Testing the harmonic approximation for a quadratic potential with a 1/r⁴ core in three dimensions

(a) A particle in three dimensions has H = −∇² + V with V = r²/2 + 1/(4r⁴) (ħ²/2m = 1). E₀ is its lowest energy. Let C be the estimate of E₀ from the harmonic approximation at the minimum of V. Prove or refute the claim E₀ ≥ C.
(b) As in (a), with V = r²/2 + 2/r⁴.

Bounds are rounded outwards (lower ones down, upper ones up), and in the proof C is rounded towards E₀. Gaps and percentages come from the rounded numbers as printed.

(a) The ground state has no node, so work among radial states. Here ∇²ψ = ψ″ + 2ψ′/r, with weight r².

V has its least value 3/4 at r = 1, where its second derivative in r is 6. So C = 3/4 + √3 < 2.483.

For real W(r), integrating ‖ψ′ + Wψ‖² by parts gives H = A†A + U, with A = d/dr + W and U = V + div W − W², where div W = W′ + 2W/r (it is enough to treat ψ that vanish near r = 0). As A†A ≥ 0, E₀ ≥ inf U, and a number lies under U if the difference can be written with no negative term. With W = br + a/r², U = (1/2 − b²)r² + 3b − 2ab/r + (1/4 − a²)/r⁴, and inf U is largest near a = −0.500 and b = 0.654. For W = 2r/3 − 1/(2r²),
  div W = 2 and W² = 4r²/9 − 2/(3r) + 1/(4r⁴)
  U = r²/18 + 2 + 2/(3r)
  r(U − 127/50) = r³/18 − 27r/50 + 2/3 = (r − 9/5)²(r/18 + 1/5) + 7/375 ≥ 0
so E₀ ≥ 127/50 = 2.54. That exceeds C, so the claim is true here.

Upper bound. The mean energy of any trial state is at least E₀. Take ψ = φ = r^(5/2) e^(−5r/2), so that ψ′/φ = 5/(2r) − 5/2. Averaging over the normalized φ², ⟨rⁿ⁺¹⟩/⟨rⁿ⟩ = (n + 8)/5, so ⟨1/r⁴⟩ = 125/168, ⟨1/r²⟩ = 25/42, ⟨1/r⟩ = 5/7 and ⟨r²⟩ = 72/25. Then
  kinetic = ⟨25/4 − 25/(2r) + 25/(4r²)⟩ = 25/4 − 125/14 + 625/168 = 25/24
  potential = ⟨r²/2 + 1/(4r⁴)⟩ = 36/25 + 125/672 = 27317/16800
and E₀ ≤ 25/24 + 27317/16800 = 14939/5600 < 2.668.

So 2.540 ≤ E₀ ≤ 2.668, a gap of 6.8% of the zero-point energy (1.89). Numerically (uncertified) E₀ ≈ 2.6405. On the same scale the lower bound misses it by 5.3%, and the upper by 1.5%. C ≈ 2.4821 lies below the numerical E₀ by 8.4% of that scale.

(b) V has its least value 3/2 at r = √2, where its second derivative in r is 6. So C = 3/2 + √3 < 3.233.

With W = kr + b/r + a/r², U = (1/2 − k²)r² + 3k − 2bk − 2ak/r + (b − b²)/r² − 2ab/r³ + (2 − a²)/r⁴, and inf U is largest near a = −1.15, b = −0.432 and k = 0.684. For W = 11r/16 − 7/(16r) − 9/(8r²),
  div W = 33/16 − 7/(16r²) and W² = 121r²/256 − 77/128 − 99/(64r) + 49/(256r²) + 63/(64r³) + 81/(64r⁴)
  U = 7r²/256 + 341/128 + 99/(64r) − 161/(256r²) − 63/(64r³) + 47/(64r⁴)
  r⁴(U − 1265/384) = 7r⁶/256 − 121r⁴/192 + 99r³/64 − 161r²/256 − 63r/64 + 47/64 = (r − 1)²[(r − 7/3)²(7r²/256 + 35r/192 + 117/896) + 31r²/1344 + 11r/864] + r/24 + 3/128 ≥ 0
so E₀ ≥ 1265/384 > 3.294. That exceeds C, so the claim is true here.

Upper bound. Take ψ = φ = r⁴ e^(−3r), so that ψ′/φ = 4/r − 3. Averaging over the normalized φ², ⟨rⁿ⁺¹⟩/⟨rⁿ⟩ = (n + 11)/6, so ⟨1/r⁴⟩ = 9/35, ⟨1/r²⟩ = 2/5, ⟨1/r⟩ = 3/5 and ⟨r²⟩ = 11/3. Then
  kinetic = ⟨9 − 24/r + 16/r²⟩ = 9 − 72/5 + 32/5 = 1
  potential = ⟨r²/2 + 2/r⁴⟩ = 11/6 + 18/35 = 493/210
and E₀ ≤ 1 + 493/210 = 703/210 < 3.348.

So 3.294 ≤ E₀ ≤ 3.348, a gap of 3.0% of the zero-point energy (1.83). Numerically (uncertified) E₀ ≈ 3.3328. On the same scale the lower bound misses it by 2.1%, and the upper by 0.83%. C ≈ 3.2321 lies below the numerical E₀ by 5.5% of that scale.